Bounds on ground-state correlations in the spinless t–V model on a chain with four-rings and five sites per cell at n = 1/2

Spinless fermions move on an infinite one-dimensional lattice with sites A, B, C, D and E in each cell. Each cell's bonds, with the far end's cell offset in brackets, are of three types:
  α: A–E
  β: B–C, C–D, B–C(1), C–D(1)
  γ: B–E, E–D(1)
Coordination numbers are 1 for A, 3 for B, D and E, and 4 for C.

  H = Σ_bonds [−t T_ij + V q_i q_j],

with T_ij = c†_i c_j + h.c. and q_i = n_i − ½. Here t = 1 and V = 0.5. There are n = 1/2 fermions per site, or 5/2 per cell, and e is the ground-state energy per site. What can be proved about ⟨q(B0) q(E0)⟩ and ⟨T(A0,E0)⟩ and about other local means, in any ground state averaged over the translations and point symmetries of H? Sites are named by position, so B1 is site B of cell 1.

Bounds and proved ranges are rounded outwards (lower ends down, upper ends up). Percentages and ratios come from the printed numbers.

Averaging also over the particle–hole symmetry changes none of the means bounded here. The state's expectation values (moments) have the given density, and obey four more kinds of constraint. Minimizing and maximizing a mean over all symmetric moments that do so is a semidefinite program, whose dual certifies the range.

Positivity: ⟨O†O⟩ ≥ 0 for every O on one bond, and for all linear combinations of the following. Operators are taken from windows: those of radius 0 to 8, counted in bonds, around the sites B0 C0 hold 2, 7, 12, 17, …, 37 and 42 sites. The largest supplies c_i. That of radius 5 supplies n_i; c†_i c_j; c_i c_j; q_i c_j. Here a pair i, j is a bond. Adjoints are included. Positivity is also imposed for all O on the sites A0 B0 C0 E0 C1 D1. These involve 581 moments and give e ≥ −0.6928.

Energy: a ground state lies below every trial state. Uncorrelated sites, filled at random, have energy 0. A Hartree–Fock state in a quadrupled cell (densities that differ by up to 0.52 on equivalent sites) gives e ≤ −0.6788. A matrix-product state of bond dimension 16 gives e ≤ −0.6773. So the moments' energy is held below −0.6788.

Stationarity: ⟨[H, O]⟩ = 0 for every number-conserving O. A search among O of low degree gave 19 independent equations with no new moments, raising the bound to −0.6924. Examples follow.
O = q_k c†_i c_j − h.c., with i = E0, j = B0, k = D1, gives after merging equivalent terms
  0.125⟨T(B0,E0)⟩ + 2⟨q(B0) q(E0)⟩ − 2⟨q(B0) q(D1)⟩ + 2⟨q(B0) T(C0,E0)⟩ − ⟨q(B0) T(A0,D1)⟩ − ⟨q(E0) T(B0,D1)⟩ + 0.5⟨q(A0) q(B0) T(E0,D1)⟩ − ⟨q(B0) q(C0) T(E0,D1)⟩ + 2⟨T(B0,C0) T(E0,D1)⟩ = 0.
From the best trial state's unrounded means these terms are about 0.04, −0.08, −0.02, −0.12, −0.0001, 0.03, 0.004, 0.01 and 0.14, which cancel to two decimals. Without stationarity, the moments found at the lowest and highest ⟨q(B0) q(E0)⟩ make it −0.10 and 0.08.
O = q_k c†_i c_j − h.c., with i = E0, j = B0, k = A0, gives after merging equivalent terms
  −2⟨q(A0) q(B0)⟩ + 2⟨q(A0) q(E0)⟩ + 0.125⟨T(B0,E0)⟩ − ⟨q(E0) T(A0,B0)⟩ + 2⟨q(A0) T(C0,E0)⟩ − ⟨q(A0) T(B0,D1)⟩ − ⟨q(A0) q(C0) T(B0,E0)⟩ + 0.5⟨q(A0) q(B0) T(E0,D1)⟩ = 0.
From the best trial state's unrounded means these terms are about −0.03, −0.38, 0.04, 0.14, 0.22, 0.03, 0.03 and 0.004, with sum 0.05. Without stationarity, the moments found at the lowest and highest ⟨q(B0) q(E0)⟩ make it −0.09 and 0.04.

Stability: the state is a ground state of H − μN for some chemical potential μ, so ⟨O†[H − μN, O]⟩ ≥ 0. This is imposed for linear combinations of one-site operators from the window of radius 5. Particle–hole symmetry allows μ = 0, so they may add or remove particles. For Hermitian O it is the sum rule ⟨[O, [H, O]]⟩ ≥ 0:
  O = q(B0) gives 2⟨T(B0,C0)⟩ + ⟨T(B0,E0)⟩ ≥ 0.

The table has the proved ranges as constraints are added, and then as some are weakened again.
constraints | ⟨q(B0) q(E0)⟩ | ⟨T(A0,E0)⟩ | seconds
single bonds and energy | −0.250 to 0.250 | −1.000 to 1.000 | <0.1
positivity and energy | −0.114 to 0.002 | 0.662 to 0.952 | 3
+ stationarity | −0.082 to −0.028 | 0.758 to 0.886 | 3
+ stability | −0.082 to −0.030 | 0.760 to 0.886 | 3
no energy ceiling | −0.090 to −0.028 | 0.724 to 0.886 | 3
no energy ceiling and no stability | −0.175 to 0.250 | −0.861 to 0.887 | 3
For ⟨q(B0) q(E0)⟩, stationarity narrows the range by 53%, and stability then narrows it by 3.7%. With no ceiling it is 1.2 times as wide, and there stability cuts 85% of the range. For ⟨T(A0,E0)⟩, stationarity narrows the range by 56%, and stability then narrows it by 1.6%. With no ceiling it is 1.3 times as wide, and there stability cuts 91% of the range.

With all constraints, the proved ranges are these, beside uncertified values.
mean | bonds apart | proved range | best trial state
⟨T(A0,E0)⟩ | 1 | 0.760 to 0.886 | 0.869
⟨T(B0,E0)⟩ | 1 | 0.307 to 0.364 | 0.324
⟨T(B0,C0)⟩ | 1 | 0.364 to 0.415 | 0.409
⟨q(B0) q(E0)⟩ | 1 | −0.082 to −0.030 | −0.039
⟨q(A0) q(E0)⟩ | 1 | −0.204 to −0.164 | −0.191
⟨q(B0) q(C0)⟩ | 1 | −0.135 to −0.043 | −0.054
⟨q(B0) q(D1)⟩ | 2 | −0.040 to 0.094 | 0.011
⟨q(C0) q(C1)⟩ | 2 | −0.063 to 0.088 | −0.0001
⟨q(C0) q(E0)⟩ | 2 | −0.010 to 0.045 | 0.002
⟨q(B0) q(D0)⟩ | 2 | −0.113 to 0.135 | −0.00004
⟨q(A0) q(B0)⟩ | 2 | −0.022 to 0.077 | 0.014

The ranges prove, for instance, ⟨T(A0,E0)⟩ > ⟨T(B0,E0)⟩, ⟨T(A0,E0)⟩ > ⟨T(B0,C0)⟩, ⟨q(B0) q(E0)⟩ > ⟨q(A0) q(E0)⟩ and ⟨q(B0) q(C0)⟩ > ⟨q(A0) q(E0)⟩. The energy itself is known to 2.0% of the 0.6788 gained over the uncorrelated sites: −0.6924 ≤ e ≤ −0.6788.